7 particles with the Coulomb repulsion 1/r in a periodic 2D cell

7 identical classical particles lie in a periodic cell of area 7, which is a square. They and their images interact by v(r) = 1/r, in a uniform neutralizing background. Enclose e₀, the least value of the energy per particle e.

Bounds, including those on the frustration, are rounded outwards (lower ones down, upper ones up). Gaps come from the printed bounds.

The edges are 2.646, 2.646, and the wave exp(2πik·x) with indices (n₁ n₂) has k² = q/7, where q = n₁² + n₂². Take Ewald's split v = s + w with s = erfc(√π r)/r, and let a hat denote the Fourier transform. Then e = b + ½ Σ s(r) + ½ Σ m ŵ(k). The first sum is over a particle's partners and images, averaged over particles, and the second over k ≠ 0, with m = |Σ exp(2πik·x)|²/49. The constant is b = [−ŝ(0) − w(0)]/2 = −2. Both sums are nonnegative, and a particle's own images give 2.50×10⁻¹¹, so e₀ ≥ −2.0000.

A Bravais lattice fits if its reciprocal basis has integer indices with determinant ±7. The best found are:
basis | q | first three r (partners) | ½ Σ s | ½ Σ m ŵ | e, at most
(1 2) (3 −1) | 5, 10 | 0.845 (2), 1.195 (2), 1.363 (2) | 0.04322 | 0.04322 | −1.9135
(1 1) (4 −3) | 2, 25 | 0.535 (2), 1.069 (2), 1.604 (2) | 0.3442 | 0.3442 | −1.311
(1 0) (0 7) | 1, 49 | 0.378 (2), 0.756 (2), 1.134 (2) | 0.99 | 0.99 | −0.02
The best of 303 numerical descents is lower by 0.0260. Its fractional coordinates are about (0 0), (0 0.5), (0.3 0.3), (0.3 0.7), (0.5 0), (0.7 0.3), (0.7 0.7). A particle's nearest partners average 2.29 at 0.95, 1.14 at 1.08, 1.14 at 1.11 and 1.14 at 1.32, and its verified energy gives e₀ ≤ −1.9395.

Following Delsarte and Yudin, move a function g(x) = Σ g_k cos(2πk·x)/7 from the first sum to the second. Both stay nonnegative if g lies below s summed over images and g_k ≥ −ŵ(k), and the bound rises by [g₀ − g(0)]/2. Linear programs find g, and Taylor bounds on boxes prove the inequality. Gaps are relative to the 0.0605 between b and the upper bound. Unused waves have g_k = 0, so their ½ Σ m ŵ is dropped, which is listed for the best trial on the same scale. The relaxed (dual) optimum can give an unused wave an impossible m ≤ −0.002, and the first with k² < 5.5 is named.
q up to | waves | lower bound | gap | dropped | violated | seconds
2 | 8 | −1.9822 | 71% | 43% | m(2 0) = −0.29 | 0.04
4 | 12 | −1.9781 | 64% | 42% | m(3 2) = −0.077 | 0.05
5 | 20 | −1.9693 | 49% | 21% | m(3 2) = −0.074 | 0.1
13 | 44 | −1.9534 | 23% | 0.16% | m(4 1) = −0.20 | 0.06
20 | 68 | −1.9513 | 20% | under 0.1% | m(5 3) = −0.047 | 0.1
34 | 108 | −1.9513 | 20% | under 0.1% | – | 0.09
So −1.9513 ≤ e₀ ≤ −1.9395.

Some waves of the best certificate, with m averaged over those related by symmetry (uncertified; 0 means zero within the solvers' tolerance):
indices | number | q | k | ŵ | ŵ + g_k | m, relaxed | m, trial
(1 0) | 4 | 1 | 0.378 | 0.909 | 0.857 | 0 | 0.00043
(1 1) | 4 | 2 | 0.535 | 0.337 | 0.280 | 0 | 0.0092
(2 0) | 4 | 4 | 0.756 | 0.0769 | 0.0291 | 0 | 0.0024
(2 1) | 8 | 5 | 0.845 | 0.0404 | 0 | 0.084 | 0.078
(2 2) | 4 | 8 | 1.069 | 0.00689 | 0 | 0.48 | 0.69
(3 0) | 4 | 9 | 1.134 | 0.00395 | 0 | 0.30 | 0.34
(3 1) | 8 | 10 | 1.195 | 0.00229 | 0 | 0.35 | 0.072
(3 2) | 8 | 13 | 1.363 | 0.000466 | 0.0027 | 0 | 0.050
(4 0) | 4 | 16 | 1.512 | 9.98×10⁻⁵ | 0 | 0.0062 | 0.43
Over all waves, and from unrounded values, the trial's ½ Σ (ŵ + g_k) m is 59% of the gap, with 44% from (1 1), and its pairs' s − g is the rest.

The infinite triangular crystal has e = −1.96052. This cell provably frustrates it, by between 0.0092 and 0.022 per particle.